Which operators carry a lower bound: 8 electrons in 6 orbitals of vinyl acetate with its C2–O3 bond stretched to 3.55 Å

Vinyl acetate (C₄H₆O₂, SMILES C=COC(C)=O, with its heavy atoms numbered from the left), with its C2–O3 bond stretched from 1.38 to 3.55 Å. Its heavy atoms lie in the xy plane. Bond lengths in Å: C1–C2 1.32. We keep 8 electrons in 6 atom-centred combinations of RHF/6-31G orbitals, and freeze the other 38. They are 1 = sp(O3), 2 = pz(C1), 3 = pz(C2), 4 = pz(O3), 5 = p(O3), 6 = p(C2).

Let a_p and b_p remove an up and a down electron from orbital p, and E_pq = a_p†a_q + b_p†b_q. Then H = Σ h_pq E_pq + ½ Σ (pq|rs) (E_pq E_rs − δ_qr E_ps) is defined by these rounded integrals, with h_pq = h_qp and (pq|rs) = (qp|rs) = (rs|pq). Any others are set to zero. That can drop small repulsion integrals, apart from their mean field, which we add to h. With that and the rounding, this H is only a model of the active space. Energies are in millihartree.
h11 = −4360, h22 = −1569, h33 = −1854, h44 = −3697, h55 = −3751, h66 = −1934, h15 = 8, h16 = −16, h23 = −142, h24 = 1, h34 = −2, h56 = 6
(11|11) = 854, (11|22) = 125, (11|33) = 154, (11|44) = 676, (11|55) = 698, (11|66) = 173, (22|22) = 622, (22|33) = 330, (22|44) = 116, (22|55) = 124, (22|66) = 323, (33|33) = 626, (33|44) = 144, (33|55) = 154, (33|66) = 545, (44|44) = 680, (44|55) = 629, (44|66) = 161, (55|55) = 713, (55|66) = 173, (66|66) = 605
(14|14) = 106, (15|15) = 116, (23|23) = 5, (26|26) = 2, (36|36) = 34, (45|45) = 33, (56|56) = 2
(11|15) = 3, (11|16) = −5, (11|56) = 7, (22|15) = −7, (22|16) = −2, (22|23) = −10, (22|56) = 7, (33|15) = −13, (33|16) = −5, (33|23) = −9, (33|56) = 11, (44|15) = 4, (44|56) = 5, (55|15) = 5, (55|56) = 7, (66|15) = −16, (66|16) = −5, (66|23) = −11, (66|56) = 10
(14|46) = 3, (15|16) = 2, (15|56) = 4, (26|36) = −2

E₀ is the lowest energy of this finite-basis H for 8 electrons with total spin 0. ⟨H⟩ is linear in the moments γ_pq = ⟨E_pq⟩ and Γ(pq|rs) = ⟨E_pq E_rs⟩ − δ_qr γ_ps, the spin-free one- and two-electron reduced density matrices (RDMs). As H is real, we can take the state to be real, with γ_pq = γ_qp and Γ(pq|rs) = Γ(rs|pq) = Γ(qp|sr). Minimizing ⟨H⟩ over all values of the moments that meet a chosen set of necessary conditions is a semidefinite program, and gives a lower bound (the variational 2-RDM method, or bootstrap).

Our operators are the excitations E_pq, the triplet excitations M_pq = √6 b_p†a_q, the singlet pairs S_pq = b_q a_p + b_p a_q, the triplet pairs T_pq = √6 a_q a_p, the hole pairs S† and T†, and c_p = √2 a_p and c†. The square roots only clear fractions. Averaging a state over all directions of its spin leaves γ and Γ unchanged, so we always do so, for trial states too. Then γ and Γ determine the averages of our operators' products. Normal ordering gives
⟨E_pq†E_rs⟩ = δ_pr γ_qs + Γ(qp|rs)
⟨M_pq†M_rs⟩ = 3δ_pr γ_qs − Γ(qp|rs) − 2Γ(qs|rp)
⟨S_pq†S_rs⟩ = Γ(pr|qs) + Γ(ps|qr)
⟨T_pq†T_rs⟩ = Γ(pr|qs) − Γ(ps|qr)
For holes, add 2δ_pq w_rs + 2δ_rs w_pq − δ_ps w_rq − δ_rq w_ps to each Γ(pq|rs), where w = δ − γ.

The N-representability conditions that we impose are:
- Sum rules, two for the number of electrons and one for the total spin: R = Σ γ_pp − 8, R_pq = Σ_r Γ(pq|rr) − 7γ_pq and V_pq = Σ_r Γ(pr|rq) + 2γ_pq are zero.
- Box bounds: 0 ≤ γ_pp ≤ 2, 0 ≤ Γ(pp|qq) ≤ 4, and any other γ is within ±1 and Γ within ±2.
- ⟨A†A⟩ ≥ 0 for each single operator A above.
- The square O†O has ⟨O†O⟩ ≥ 0 for every real combination O of the operators in a chosen basis, so that their moment matrix ⟨A†B⟩ is positive semidefinite. It has a block for each type of operator, and the constant 1 counts as type E. Complete blocks give the P (S, T), Q (S†, T†) and G (E, M) conditions.

This H is small enough to diagonalize, so we do that first. To make a trial state, we take the main kets of the exact lowest state, and optimize and round their amplitudes. This trial state, which we don't normalize, gives an upper bound. In its kets, pq creates the singlet pair a_p†b_q† + a_q†b_p†, and pp creates a_p†b_p†.
ψ = 100|11 23 44 55⟩ − 77|11 23 44 56⟩ + 77|11 33 44 55⟩ + 52|11 22 44 55⟩ − 51|11 22 44 56⟩ − 43|11 33 44 56⟩ + 9|16 23 44 55⟩ + 8|11 23 44 66⟩ − 7|11 25 36 44⟩ + 6|11 22 44 66⟩ + 6|16 33 44 55⟩ − 5|11 44 55 66⟩ + 5|16 22 44 55⟩ + 4|11 33 44 66⟩ + 2|15 22 44 66⟩ + 2|15 23 44 66⟩
Its energy is U ≈ −15599.964. The orbitals hold 1.99, 0.97, 1.03, 2.00, 1.48 and 0.53 electrons. By the gap we mean U minus the lower bound, and by a gain or loss a rise or fall of the lower bound. We also use E₀ to judge our progress and decide when to stop.

We start with all 157 operators in the basis. The bound is then −15602.697, and the gap is 2.733. Adding the T1 and T2 conditions as well, ⟨O†O + OO†⟩ ≥ 0 for every cubic O, would leave 0.395. The question is which of our operators the bound needs, if we let the gap grow to a limit of about 11. Choices are made before rounding, and ties or very near ties are broken arbitrarily. Gains, losses and computed bounds follow from the rounded gaps, so a very small gain or loss shows as zero. Moments, matrix entries, weights and other diagnostics are each rounded from unrounded values, so they can disagree in the last digits, or show as zero when small. Numbers are computed in floating point unless they are called proved. Proved bounds are rounded outwards, and the windows between them come from the printed numbers. By the minimizer we mean the optimal moments, taken near their analytic centre if they aren't unique.

Leaving aside the smallest blocks:
block | operators | gap without it | gap with no other block
E | 37 | 78.0 | 58.8
M | 36 | 4.34 | 144.6
S | 21 | 4.16 | 702
S† | 21 | 9.63 | 356
T | 15 | 2.733 | 1270
T† | 15 | 2.762 | 1227

The dual solution is a certificate: it writes ⟨H⟩ as the bound plus nonnegative terms, such as weighted squares. A term's slack is its value in ψ, so the slacks add up to the gap and show where the bound, or ψ, falls short. In a tight certificate, an operator's square can therefore have a large weight only if the operator nearly annihilates ψ. A certificate's split into squares isn't unique, so squares that we quote in different places can come from different splits.

These are some of the certificate's main squares:
weight | operator | slack
172 | E22 − 0.37 E23 + 0.36 E32 − 0.77 + … | 0.66
116 | E33 + 0.54 E66 − 0.44 E15 − 0.99 + … | 0.53
13 | S36 − 0.62 S26 − 0.43 S25 + 0.41 S35 + … | 0.14
12 | M43 + 0.37 M66 + 0.27 M22 + 0.23 M11 + … | 0.01
12 | M32 − 0.77 M23 + 0.59 M22 − 0.53 M33 + … | 0.06
6.2 | E52 + 0.99 E36 − 0.62 E45 − 0.57 E63 + … | 0.53
4.7 | M15 + 0.75 M42 + 0.67 M66 − 0.67 M23 + … | 0.07
4.1 | S33† + 0.94 S23† − 0.51 S56† + 0.48 S22† + … | 0.05
3.8 | S22 − 0.97 S23 + 0.55 S33 + 0.34 S56 + … | 0.02
The operator E22 − E23 takes an electron from the antibonding combination of pz(C1) and pz(C2), φ2 − φ3 (where φ_p is orbital p), which holds only 0.10 electrons. So its square averages to only 0.31 in ψ, against 1.2 for E22 alone.
The operator S36 + 0.5 S35 takes an electron from the combination of orbitals φ6 + 0.5φ5, which holds only 0.12 electrons. So its square averages to only 0.061 in ψ, against 0.20 for S36 alone.
Since M43 puts an electron into the nearly full pz(O3), it nearly annihilates ψ, and its square averages to about 0 there.

We first remove the whole of blocks T, c and c†, which leaves a gap of 2.733. We then try removing each operator in turn, and drop E11, E12, E13, E14, E31, E41, E43, E44, E45, E46, E54, E64, M11, M12, M13, M14, M21, M24, M25, M26, M31, M34, M35, M36, M41, M44, M45, M46, M52, M53, M54, M55, M62, M63, M64, S11, S14, S15, S24, S34, S44, S45, S46, S14†, S24†, S34†, T12†, T13†, T14†, T15†, T24†, T25†, T26†, T34†, T35† and T36†, which add little. That leaves a gap of 2.789. From here we remove one operator at a time. Removing an operator is like adding an infinite ε to its diagonal entry in the moment matrix. As ε grows, the bound falls at the rate Z, the operator's diagonal entry in the certificate's Gram matrix. But Z shrinks as other operators take over, at first over the range r = −Z/(dZ/dε). So Zr is a rough guide to the loss. It is usually too low, and far too low if the others can't take over fully. One extra solve gives Z and r for every operator, from the interior-point solver's Hessian on the central path at a barrier weight of gap/200. The first time, we try every removal by solving again. After that we try the four with the least Zr, five at random, and those that lost least when last tried. We take the one that loses least, and the tables show it with a random sample of the others that we tried.

Next we remove these, with the gap after each: S12 → 2.793; S13 → 2.797; E53 → 2.806; E26 → 2.810; M51 → 2.825; M15 → 2.839; E21 → 2.860; T16† → 2.861; S13† → 2.886; E51 → 2.910; E35 → 2.935.

With 63 operators left, the gap is 2.935. We try 10 removals, and show 6.
operator | Z | r | Zr | loss
E24 | 0.059 | 1.0 | 0.059 | 0.11
E61 | 0.10 | 0.73 | 0.073 | 0.13
M22 | 2.6 | 0.011 | 0.029 | 0.22
S16 | 0.092 | 0.29 | 0.027 | 0.039
S12† | 12 | 0.0055 | 0.066 | 0.040
S26† | 1.0 | 0.070 | 0.070 | 0.08
We remove S16, which takes a singlet pair from sp(O3) and p(C2).

With 62 operators left, the gap is 2.974. We try 12 removals, and show 6.
operator | Z | r | Zr | loss
E34 | 0.041 | 0.70 | 0.029 | 0.36
E62 | 0.35 | 0.12 | 0.042 | 0.07
M32 | 10 | 0.023 | 0.23 | 0.41
S12† | 12 | 0.0056 | 0.067 | 0.04
S36† | 1.2 | 0.049 | 0.059 | 0.17
T45† | 173 | 0.00029 | 0.050 | 0.30
We remove S12†, which puts a singlet pair into sp(O3) and pz(C1). That makes M22 matter more: its loss rises from 0.24 to 11.47.
The new minimizer has Γ(13|25) = 0 (−0.028 in ψ; coefficient 0 in ⟨H⟩) and Γ(15|23) = 0.070 (0.061 in ψ; coefficient 0 in ⟨H⟩). For A = S12† and B = S35†,
⟨A†A⟩ = 2 − γ11 − γ22 + Γ(11|22) + Γ(12|21) = 0
⟨A†B⟩ = Γ(13|25) + Γ(15|23) = 0.070, ⟨B†B⟩ = 2 − γ33 − γ55 + Γ(33|55) + Γ(35|53) = 0.36
So O = A − 0.2B has ⟨O†O⟩ = −0.014, against 0.0041 in ψ.

Next we remove these, with the gap after each: E55 → 3.05; E62 → 3.11; S26† → 3.18; E24 → 3.26.

With 57 operators left, the gap is 3.26. We try 16 removals, and show 6.
operator | Z | r | Zr | loss
E42 | 20 | 0.0047 | 0.094 | 0.10
M22 | 3.0 | 0.010 | 0.030 | 11.48
M61 | 0.045 | 2.2 | 0.10 | 0.17
S56 | 1.7 | 0.040 | 0.068 | 0.31
S66 | 21 | 0.012 | 0.25 | 4.46
T46† | 16 | 0.0027 | 0.043 | 0.39
We remove E42, which moves an electron from pz(C1) to pz(O3).
The new minimizer has Γ(24|66) = −0.37 (0.00 in ψ; coefficient 0 in ⟨H⟩), γ22 = 0.97, γ66 = 0.54, Γ(24|42) = −0.97 and Γ(66|66) = 0.01. For O = E42 + 0.5 E66,
⟨O†O⟩ = [γ22 + Γ(24|42)] + 0.25[γ66 + Γ(66|66)] + Γ(24|66) = 0.00 + 0.14 − 0.37 = −0.23, against 0.13 in ψ.

With 56 operators left, the gap is 3.36. We try 11 removals, and show 6.
operator | Z | r | Zr | loss
E61 | 0.10 | 0.92 | 0.092 | 0.15
M22 | 2.5 | 0.011 | 0.028 | 12.04
S22 | 6.9 | 0.014 | 0.10 | 0.08
S36† | 0.23 | 0.17 | 0.039 | 0.45
T23† | 2.4 | 0.011 | 0.026 | 0.25
T56† | 25 | 0.0018 | 0.045 | 0.25
We remove S22, which takes a singlet pair from pz(C1).
The new minimizer has Γ(26|26) = −0.066 (−0.01 in ψ; coefficient 2 in ⟨H⟩, counting every term with this moment), Γ(22|22) = 0.263, Γ(22|23) = 0.428, Γ(22|33) = 0.70, Γ(23|32) = 0.70, Γ(26|36) = −0.048 and Γ(66|66) = 0.011. For O = S22 + S66 − 0.5 S23,
⟨O†O⟩ = 2Γ(22|22) + 2Γ(66|66) + 0.25[Γ(22|33) + Γ(23|32)] + 4Γ(26|26) − 2Γ(22|23) − 2Γ(26|36) = 0.526 + 0.022 + 0.350 − 0.264 − 0.856 + 0.096 = −0.126, against 0.042 in ψ.

With 55 operators left, the gap is 3.44. We try 11 removals, and show 8.
operator | Z | r | Zr | loss
E56 | 24 | 0.13 | 3.1 | 1.19
E66 | 86 | 0.058 | 5.0 | 110.7
M42 | 14 | 0.045 | 0.63 | 2.86
M43 | 4.9 | 0.0061 | 0.030 | 4.61
S55 | 0.65 | 0.12 | 0.078 | 0.15
S66 | 23 | 0.024 | 0.55 | 5.56
S36† | 0.24 | 0.16 | 0.038 | 0.47
T56† | 25 | 0.0018 | 0.045 | 0.20
We remove S55, which takes a singlet pair from p(O3).
The new minimizer has Γ(35|36) = −0.041 (−0.007 in ψ; coefficient 0 in ⟨H⟩). For A = S33, B = S56, C = S23 and D = S55,
⟨A†A⟩ = 2Γ(33|33) = 0.656
⟨A†B⟩ = 2Γ(35|36) = −0.081, ⟨B†B⟩ = Γ(55|66) + Γ(56|65) = 1.045
⟨A†C⟩ = 2Γ(23|33) = 0.948, ⟨B†C⟩ = Γ(25|36) + Γ(26|35) = −0.043, ⟨C†C⟩ = Γ(22|33) + Γ(23|32) = 1.400
⟨A†D⟩ = 2Γ(35|35) = −0.009, ⟨B†D⟩ = 2Γ(55|56) = −1.382, ⟨C†D⟩ = 2Γ(25|35) = −0.002, ⟨D†D⟩ = 2Γ(55|55) = 1.907
So O = A + 0.8B − 0.6C + 0.6D has ⟨O†O⟩ = −0.047, against 0.050 in ψ.

With 54 operators left, the gap is 3.59. We try 10 removals, and show 6.
operator | Z | r | Zr | loss
E25 | 0.41 | 0.088 | 0.036 | 0.07
E61 | 0.11 | 0.91 | 0.10 | 0.16
M61 | 0.039 | 2.4 | 0.094 | 0.14
S35 | 1.9 | 0.15 | 0.29 | 0.45
S45† | 223 | 0.00091 | 0.20 | 0.52
T23† | 1.1 | 0.018 | 0.020 | 0.20
We remove E25, which moves an electron from p(O3) to pz(C1).
The new minimizer has Γ(25|36) = −0.06 (−0.01 in ψ; coefficient 0 in ⟨H⟩) and Γ(36|63) = −0.35 (−0.30 in ψ; coefficient 34 in ⟨H⟩). For A = E52, B = E36, C = E25 and D = E63,
⟨A†A⟩ = γ22 + Γ(25|52) = 0.185
⟨A†B⟩ = Γ(25|36) = −0.062, ⟨B†B⟩ = γ66 + Γ(36|63) = 0.189
⟨A†C⟩ = Γ(25|25) = −0.003, ⟨B†C⟩ = Γ(25|63) = 0.346, ⟨C†C⟩ = γ55 + Γ(25|52) = 0.69
⟨A†D⟩ = Γ(25|63) = 0.346, ⟨B†D⟩ = Γ(36|36) = −0.046, ⟨C†D⟩ = Γ(25|36) = −0.06, ⟨D†D⟩ = γ33 + Γ(36|63) = 0.68
So O = A + 0.9B − 0.5C − 0.5D has ⟨O†O⟩ = −0.074, against 0.083 in ψ.

With 53 operators left, the gap is 3.66. We try 11 removals, and show 7.
operator | Z | r | Zr | loss
E34 | 0.092 | 2.2 | 0.20 | 5.74
E61 | 0.11 | 0.91 | 0.10 | 0.17
M43 | 4.9 | 0.0061 | 0.030 | 4.60
M61 | 0.039 | 2.4 | 0.094 | 0.14
S15† | 330 | 0.019 | 6.3 | 9.91
T23† | 1.1 | 0.018 | 0.020 | 0.13
T56† | 25 | 0.0015 | 0.038 | 0.13
We remove T23†, which puts a triplet pair into pz(C1) and pz(C2).
The new minimizer has Γ(26|35) = −0.17 (−0.01 in ψ; coefficient 0 in ⟨H⟩). For A = T23† and B = T56†,
⟨A†A⟩ = 6 − 3γ22 − 3γ33 + Γ(22|33) − Γ(23|32) = 0.01
⟨A†B⟩ = Γ(25|36) − Γ(26|35) = 0.15, ⟨B†B⟩ = 6 − 3γ55 − 3γ66 + Γ(55|66) − Γ(56|65) = 0
So O = A − B has ⟨O†O⟩ = −0.29, against 0.005 in ψ.

Next we remove these, with the gap after each: E36 → 3.79; T56† → 3.79.

With 50 operators left, the gap is 3.79. We try 11 removals, and show 7.
operator | Z | r | Zr | loss
E15 | 94 | 0.0033 | 0.31 | 74.6
E32 | 31 | 0.45 | 14 | 15.75
E52 | 5.4 | 0.035 | 0.19 | 0.07
E63 | 1.5 | 0.11 | 0.17 | 0.07
M65 | 1.7 | 0.19 | 0.32 | 1.14
S66† | 1.5 | 0.032 | 0.048 | 4.59
T46† | 18 | 0.0030 | 0.054 | 0.80
We remove E52, which moves an electron from pz(C1) to p(O3).
The new minimizer has Γ(25|52) = −0.800 (−0.75 in ψ; coefficient 0 in ⟨H⟩), Γ(36|63) = −0.37 (−0.30 in ψ; coefficient 34 in ⟨H⟩), γ22 = 0.964, γ33 = 1.03 and Γ(25|63) = 0.358. For O = E52 − 0.5 E63,
⟨O†O⟩ = [γ22 + Γ(25|52)] + 0.25[γ33 + Γ(36|63)] − Γ(25|63) = 0.164 + 0.165 − 0.358 = −0.029, against 0.048 in ψ.

Next we remove these, with the gap after each: E63 → 3.86; M61 → 4.01; S25 → 4.19; S25† → 4.19; S35† → 4.19.

With 44 operators left, the gap is 4.19. We try 11 removals, and show 8.
operator | Z | r | Zr | loss
E61 | 0.15 | 0.94 | 0.14 | 0.23
M33 | 6.4 | 0.024 | 0.15 | 14.24
M43 | 5.7 | 0.0065 | 0.037 | 4.65
M65 | 1.7 | 0.32 | 0.54 | 1.63
S35 | 0.86 | 0.21 | 0.18 | 0.33
S44† | 84 | 0.00060 | 0.050 | 290.0
S56† | 4.1 | 0.028 | 0.11 | 0.68
T46† | 17 | 0.0029 | 0.049 | 0.66
We remove E61, which moves an electron from sp(O3) to p(C2).

Next we remove these, with the gap after each: S33† → 4.74; S56 → 5.00.

With 41 operators left, the gap is 5.00. We try 14 removals, and show 8.
operator | Z | r | Zr | loss
E66 | 88 | 0.069 | 6.1 | 117.7
M16 | 99 | 0.010 | 1.0 | 12.31
M43 | 5.2 | 0.0080 | 0.042 | 4.67
S35 | 0.87 | 0.21 | 0.18 | 0.32
S16† | 114 | 0.0016 | 0.18 | 43.3
S44† | 81 | 0.00068 | 0.055 | 290.0
S56† | 3.7 | 0.046 | 0.17 | 8.53
T46† | 17 | 0.0037 | 0.063 | 0.73
We remove S35, which takes a singlet pair from pz(C2) and p(O3). That makes M66 matter more: its loss rises from 2.83 to 6.14.
The new minimizer has Γ(36|63) = −0.36 (−0.30 in ψ; coefficient 34 in ⟨H⟩) and Γ(23|66) = 0.508 (0.473 in ψ; coefficient −22 in ⟨H⟩). For A = S36, B = S26 and C = S35,
⟨A†A⟩ = Γ(33|66) + Γ(36|63) = 0.140
⟨A†B⟩ = Γ(23|66) + Γ(26|63) = 0.240, ⟨B†B⟩ = Γ(22|66) + Γ(26|62) = 0.411
⟨A†C⟩ = Γ(33|56) + Γ(35|63) = −0.327, ⟨B†C⟩ = Γ(23|65) + Γ(25|63) = −0.432, ⟨C†C⟩ = Γ(33|55) + Γ(35|53) = 0.89
So O = A − 0.4B + 0.2C has ⟨O†O⟩ = −0.012, against 0.027 in ψ.

With 40 operators left, the gap is 5.32. We try 11 removals, and show 7.
operator | Z | r | Zr | loss
1 | 788 | 0.0065 | 5.1 | 24.25
E16 | 77 | 0.0011 | 0.085 | 14.09
M43 | 5.6 | 0.0084 | 0.047 | 4.66
M56 | 9.0 | 0.019 | 0.17 | 1.51
S23 | 0.49 | 0.075 | 0.037 | 4.59
S44† | 84 | 0.00070 | 0.059 | 290.0
T46† | 16 | 0.0038 | 0.061 | 0.60
We remove T46†, which puts a triplet pair into pz(O3) and p(C2).
The new minimizer has γ66 = 0.552 (0.526 in ψ) and γ56 = −0.756 (−0.746 in ψ; coefficient 12 in ⟨H⟩). For A = T45† and B = T46†,
⟨A†A⟩ = 6 − 3γ44 − 3γ55 + Γ(44|55) − Γ(45|54) = 0
⟨A†B⟩ = −3γ56 + Γ(44|56) − Γ(45|64) = 0.028, ⟨B†B⟩ = 6 − 3γ44 − 3γ66 + Γ(44|66) − Γ(46|64) = 0
So O = A − B has ⟨O†O⟩ = −0.056, against 0 in ψ.

Next we remove these, with the gap after each: T45† → 5.92; S46† → 6.19; S36† → 6.83; S45† → 6.83; S26 → 7.53; S36 → 7.53; S23† → 8.47.

Every removal that we try now would take the gap past our limit, so we stop. A check of all the removals shows that the cheapest, of S22†, would raise it to 11.40. We end with these 32 operators, for which the bound is −15608.43 and the gap is 8.47:
Block E: 1, E15, E16, E22, E23, E32, E33, E34, E56, E65, E66
Block M: M16, M22, M23, M32, M33, M42, M43, M56, M65, M66
Block S: S23, S33, S66
Block S†: S11†, S15†, S16†, S22†, S44†, S55†, S56†, S66†

Losses don't add. Two operators that can stand in for each other lose more together than the sum, and two that need each other lose less. We try a random 40 of the 257 pairs that share an orbital or a block. These are the three that lose most relative to the sum, the two that lose least, and three more at random:
A | B | without A | without B | without both
E15 | E33 | 74.1 | 111.9 | 115.4
E15 | S15† | 74.1 | 11.22 | 125.5
E16 | S15† | 13.49 | 11.22 | 31.2
E23 | S33 | 28.4 | 66.0 | 94.8
E34 | M33 | 5.05 | 15.38 | 17.34
E65 | M16 | 5.81 | 12.70 | 30.3
E66 | M56 | 157.9 | 15.69 | 239.6
S16† | S55† | 44.4 | 311 | 356

For a proof in whole numbers, we take the conditions that we chose, and leave out operators or split blocks wherever that loses little. We then search for whole numbers near their sum-of-squares certificate for 10⟨H⟩, by lattice reduction and simulated annealing, having found nothing good enough for 2⟨H⟩ or 4⟨H⟩. Each Gram matrix Z below is given by its lower triangle. It is positive semidefinite, since in Gaussian elimination every pivot is positive, and so Σ Z_AB ⟨A†B⟩ ≥ 0.

1: 5212
E33: −2741 2169
E22: −2259 443 1978
E15: 302 −170 −110 852
E16: 28 −35 −5 0 566
E66: −811 696 −184 −104 0 517
E32: 242 −651 498 0 0 −305 409
E23: 44 396 −502 0 0 205 −314 256
E56: 217 −37 −33 12 77 −162 −6 18 117
E34: −17 −3 15 0 0 0 9 −3 0 10
E65: −168 97 53 10 −1 41 −18 6 −13 0 7
Pivots: 5212, 728, 236, 834, 564, 3.3, 0.32, 0.18, 0.21, 1.5, 0.01

M16: 1286
M56: 19 254
M32: 0 10 221
M33: 15 34 −179 198
M43: 0 0 −1 −1 182
M42: 0 0 10 6 0 172
M66: 136 −177 46 −86 0 0 165
M23: 0 −5 −113 118 −3 0 −36 74
M65: 67 −109 5 −34 0 0 94 −10 56
M22: 15 8 37 −4 −5 0 −6 −5 −8 21
Pivots: 1286, 254, 221, 46, 182, 167, 2.4, 0.75, 0.04, 0.06

S66: 234
S33: 85 39
S23: −10 −9 4
Pivots: 234, 8.1, 0.03

S15†: 3585
S11†: −5 2108
S55†: 5 290 1750
S44†: 0 265 83 1450
S16†: 20 −40 14 15 1281
S66†: 101 0 −152 0 164 64
S56†: 0 10 10 0 −58 −39 43
S22†: 0 0 0 0 0 5 0 9
Pivots: 3585, 2108, 1710, 1415, 1280, 26, 4.3, 0.12

Single squares, with |O|² = O†O: 10|E13|² + 432|M46|² + 3028|S45†|² + 3636|S14†|² + 10|S12†|² + 173|T56†|² + 76|T46†|² + 3210|T45†|² + 887|T16†|² + 3607|T15†|² + 3081|T14†|²
Sum rules: −4993 R − 106 R11 + 80 R15 + 1346 R22 + 1646 R33 + 158 R44 − 106 R55 + 100 R56 + 2240 R66 + 160 V11 + 60 V16 − 170 V22 − 170 V33 + 342 V44 + 170 V55 + 166 V66
Subtract the averages of all these from 10⟨H⟩. For example, these coefficients of 10⟨H⟩ split as follows:
γ23: −2840 = −1734 (E) − 1104 (M) − 2 (remainder)
Γ(11|56): 140 = 40 (S†) + 100 (sum rules)
Γ(14|41): 1060 = 555 (single squares) + 502 (sum rules) + 3 (remainder)
Γ(15|51): 1160 = −3607 (single squares) + 852 (E) + 3585 (S†) + 330 (sum rules)
Γ(22|56): 140 = 40 (E) + 100 (sum rules)
Γ(23|66): −220 = −200 (E) − 20 (M)
Γ(33|56): 220 = 120 (E) + 100 (sum rules)
Γ(44|56): 100 = 100 (sum rules)
Γ(45|54): 330 = −182 (single squares) + 512 (sum rules)
The remainder is −156050 − 2γ23 + 2γ24 − 9Γ(11|44) + 3Γ(14|41) + Γ(22|22) + Γ(33|33) − 2Γ(45|45) + Γ(55|55) + Γ(66|66), which by the box bounds is at least −156100.
So E₀ ≥ −156100/10. The computed bound was −15608.43, so this shorter proof gives up 1.57.

With the trial state, we have proved −15610.00 ≤ E₀ ≤ −15599.96, a window of 10.04. Our earlier diagonalization gave E₀ ≈ −15600.21, so the lower bound is off by 9.79 and the upper by 0.25.